The order of levels in a quadratic-plus-quartic potential in three dimensions

(a) A particle in three dimensions has H = −∇² + V with V = r⁴/4 + 2r² (ħ²/2m = 1). Let E(n, ℓ) be the level with n radial nodes and angular momentum ℓ ≥ 0. Place E(1, 2) among the nodeless levels E(0, ℓ).
(b) As in (a), with V = r⁴/2 + 2r².
(c) As in (a), with V = 9r⁴ + 2r².

Bounds are rounded outwards (lower ones down, upper ones up). Percentages come from the rounded numbers as printed.

(a) Sector ℓ = 2. Writing ψ = r²Yf(r), with Y a spherical harmonic, makes f a radial function in 7 dimensions, with ∇²f = f″ + 6f′/r and weight r⁶. The harmonic potential V₀ = 81r²/25 has levels eₙ = (9/5)(4n + 7). Since
  V − V₀ + 8/5 = r⁴/4 − 31r²/25 + 8/5 = (1/4)(r² − 62/25)² + 39/625 ≥ 0
min–max gives E(1, 2) ≥ 99/5 − 8/5 = 91/5.

Take φ = r^(1/4) e^(−r²) and the orthogonal χ = (r² − 15/8)φ. Matrix elements are taken as (g, Hh) = ∫(g′h′ + Vgh). Averaging over the normalized φ², ⟨rⁿ⁺²⟩/⟨rⁿ⟩ = (2n + 15)/8, so ⟨1/r²⟩ = 8/11, ⟨r²⟩ = 15/8, ⟨r⁴⟩ = 285/64, ⟨r⁶⟩ = 6555/512 and ⟨r⁸⟩ = 176985/4096. Then
  (φ, Hφ) = ⟨r⁴/4 + 6r² − 1 + 1/(16r²)⟩ = 285/256 + 45/4 − 1 + 1/22 = 32127/2816
  (φ, Hχ) = ⟨r⁶/4 + 177r⁴/32 − 65r²/4 + 39/16 − 15/(128r²)⟩ = 6555/2048 + 50445/2048 − 975/32 + 39/16 − 15/176 = −801/2816
  (χ, Hχ) = ⟨r⁸/4 + 81r⁶/16 − 7839r⁴/256 + 1437r²/32 − 45/8 + 225/(1024r²)⟩ = 176985/16384 + 530955/8192 − 2234115/16384 + 21555/256 − 45/8 + 225/1408 = 810585/45056
  ‖χ‖² = ⟨r⁴ − 15r²/4 + 225/64⟩ = 285/64 − 225/32 + 225/64 = 15/16
The Ritz values solve (E − 32127/2816)(E − 54039/2816) = 213867/2478080, so E(0, 2) ≤ 43083/2816 − √((249/64)² + 213867/2478080) < 11.40 and E(1, 2) ≤ 43083/2816 + √((249/64)² + 213867/2478080) < 19.21.

Sector ℓ = 3, where ψ = r³f(r) times a harmonic and the weight is r⁸. The state f = e^(−ar²/2) has ⟨rⁿ⁺²⟩/⟨rⁿ⟩ = (n + 9)/(2a), and kinetic energy 9a/2. So ⟨H⟩ = 9a/2 + 99/(16a²) + 9/a, which has a minimum near a = 1.86, and a = 2 gives E(0, 3) ≤ 9 + 99/64 + 9/2 = 963/64 < 15.05.

Sector ℓ = 5, where ψ = r⁵f(r) times a harmonic and the weight is r¹². Here H ≥ inf U with U = V + div W − W² and div W = W′ + 12W/r. For W = 2r,
  div W = 26 and W² = 4r²
  U = r⁴/4 − 2r² + 26
  U − 22 = r⁴/4 − 2r² + 4 = (1/4)(r² − 4)² ≥ 0
so E(0, 5) ≥ 22.

So E(0, 3) < E(1, 2) < E(0, 5), with 18.20 ≤ E(1, 2) ≤ 19.21, a width of 13% of its numerical height above E(0, 2). These bounds don't place E(0, 4). Numerically (uncertified), E(1, 2) ≈ 19.182, E(0, 2) ≈ 11.393, E(0, 3) ≈ 14.982, E(0, 4) ≈ 18.695 and E(0, 5) ≈ 22.522.

(b) Sector ℓ = 2. Writing ψ = r²Yf(r), with Y a spherical harmonic, makes f a radial function in 7 dimensions, with ∇²f = f″ + 6f′/r and weight r⁶. The harmonic potential V₀ = 81r²/16 has levels eₙ = (9/4)(4n + 7). Since
  V − V₀ + 19/4 = r⁴/2 − 49r²/16 + 19/4 = (1/2)(r² − 49/16)² + 31/512 ≥ 0
min–max gives E(1, 2) ≥ 99/4 − 19/4 = 20.

Take φ = √r·e^(−5r²/4) and the orthogonal χ = (r² − 8/5)φ. Averaging over the normalized φ², ⟨rⁿ⁺²⟩/⟨rⁿ⟩ = (n + 8)/5, so ⟨1/r²⟩ = 5/6, ⟨r²⟩ = 8/5, ⟨r⁴⟩ = 16/5, ⟨r⁶⟩ = 192/25 and ⟨r⁸⟩ = 2688/125. Then
  (φ, Hφ) = ⟨r⁴/2 + 33r²/4 − 5/2 + 1/(4r²)⟩ = 8/5 + 66/5 − 5/2 + 5/24 = 1501/120
  (φ, Hχ) = ⟨r⁶/2 + 149r⁴/20 − 207r²/10 + 21/4 − 2/(5r²)⟩ = 96/25 + 596/25 − 828/25 + 21/4 − 1/3 = −157/300
  (χ, Hχ) = ⟨r⁸/2 + 133r⁶/20 − 1881r⁴/50 + 5137r²/100 − 52/5 + 16/(25r²)⟩ = 1344/125 + 6384/125 − 15048/125 + 10274/125 − 52/5 + 8/15 = 5162/375
  ‖χ‖² = ⟨r⁴ − 16r²/5 + 64/25⟩ = 16/5 − 128/25 + 64/25 = 16/25
The Ritz values solve (E − 1501/120)(E − 2581/120) = 24649/57600, so E(0, 2) ≤ 2041/120 − √((9/2)² + 24649/57600) < 12.47 and E(1, 2) ≤ 2041/120 + √((9/2)² + 24649/57600) < 21.56.

Sector ℓ = 3, where ψ = r³f(r) times a harmonic and the weight is r⁸. The state f = e^(−ar²/2) has ⟨rⁿ⁺²⟩/⟨rⁿ⟩ = (n + 9)/(2a), and kinetic energy 9a/2. So ⟨H⟩ = 9a/2 + 99/(8a²) + 9/a, which has a minimum near a = 2.14, and a = 2 gives E(0, 3) ≤ 9 + 99/32 + 9/2 = 531/32 < 16.60.

Sector ℓ = 5, where ψ = r⁵f(r) times a harmonic and the weight is r¹². Here H ≥ inf U with U = V + div W − W² and div W = W′ + 12W/r. For W = 7r/3,
  div W = 91/3 and W² = 49r²/9
  U = r⁴/2 − 31r²/9 + 91/3
  U − 122/5 = r⁴/2 − 31r²/9 + 89/15 = (1/2)(r² − 31/9)² + 1/810 ≥ 0
so E(0, 5) ≥ 122/5 = 24.4.

So E(0, 3) < E(1, 2) < E(0, 5), with 20.00 ≤ E(1, 2) ≤ 21.56, a width of 17% of its numerical height above E(0, 2). These bounds don't place E(0, 4). Numerically (uncertified), E(1, 2) ≈ 21.492, E(0, 2) ≈ 12.440, E(0, 3) ≈ 16.508, E(0, 4) ≈ 20.757 and E(0, 5) ≈ 25.169.

(c) Sector ℓ = 2. Writing ψ = r²Yf(r), with Y a spherical harmonic, makes f a radial function in 7 dimensions, with ∇²f = f″ + 6f′/r and weight r⁶. The harmonic potential V₀ = 25r² has levels eₙ = 5(4n + 7). Since
  V − V₀ + 59/4 = 9r⁴ − 23r² + 59/4 = 9(r² − 23/18)² + 1/18 ≥ 0
min–max gives E(1, 2) ≥ 55 − 59/4 = 161/4.

Take φ = e^(−5r²/2) and the orthogonal χ = (r² − 7/10)φ. Averaging over the normalized φ², ⟨rⁿ⁺²⟩/⟨rⁿ⟩ = (n + 7)/10, so ⟨r²⟩ = 7/10, ⟨r⁴⟩ = 63/100, ⟨r⁶⟩ = 693/1000 and ⟨r⁸⟩ = 9009/10000. Then
  (φ, Hφ) = ⟨9r⁴ + 27r²⟩ = 567/100 + 189/10 = 2457/100
  (φ, Hχ) = ⟨9r⁶ + 207r⁴/10 − 289r²/10⟩ = 6237/1000 + 13041/1000 − 2023/100 = −119/125
  (χ, Hχ) = ⟨9r⁸ + 72r⁶/5 − 5339r⁴/100 + 3123r²/100⟩ = 81081/10000 + 6237/625 − 336357/10000 + 21861/1000 = 31563/5000
  ‖χ‖² = ⟨r⁴ − 7r²/5 + 49/100⟩ = 63/100 − 49/50 + 49/100 = 7/50
The Ritz values solve (E − 2457/100)(E − 4509/100) = 4046/625, so E(0, 2) ≤ 3483/100 − √((513/50)² + 4046/625) < 24.26 and E(1, 2) ≤ 3483/100 + √((513/50)² + 4046/625) < 45.41.

Sector ℓ = 3, where ψ = r³f(r) times a harmonic and the weight is r⁸. The state f = e^(−ar²/2) has ⟨rⁿ⁺²⟩/⟨rⁿ⟩ = (n + 9)/(2a), and kinetic energy 9a/2. So ⟨H⟩ = 9a/2 + 891/(4a²) + 9/a, which has a minimum near a = 4.77, and a = 5 gives E(0, 3) ≤ 45/2 + 891/100 + 9/5 = 3321/100 = 33.21.

Sector ℓ = 5, where ψ = r⁵f(r) times a harmonic and the weight is r¹². Here H ≥ inf U with U = V + div W − W² and div W = W′ + 12W/r. For W = 5r,
  div W = 65 and W² = 25r²
  U = 9r⁴ − 23r² + 65
  U − 201/4 = 9r⁴ − 23r² + 59/4 = 9(r² − 23/18)² + 1/18 ≥ 0
so E(0, 5) ≥ 201/4 = 50.25.

So E(0, 3) < E(1, 2) < E(0, 5), with 40.25 ≤ E(1, 2) ≤ 45.41, a width of 25% of its numerical height above E(0, 2). These bounds don't place E(0, 4). Numerically (uncertified), E(1, 2) ≈ 45.021, E(0, 2) ≈ 24.166, E(0, 3) ≈ 32.981, E(0, 4) ≈ 42.390 and E(0, 5) ≈ 52.324.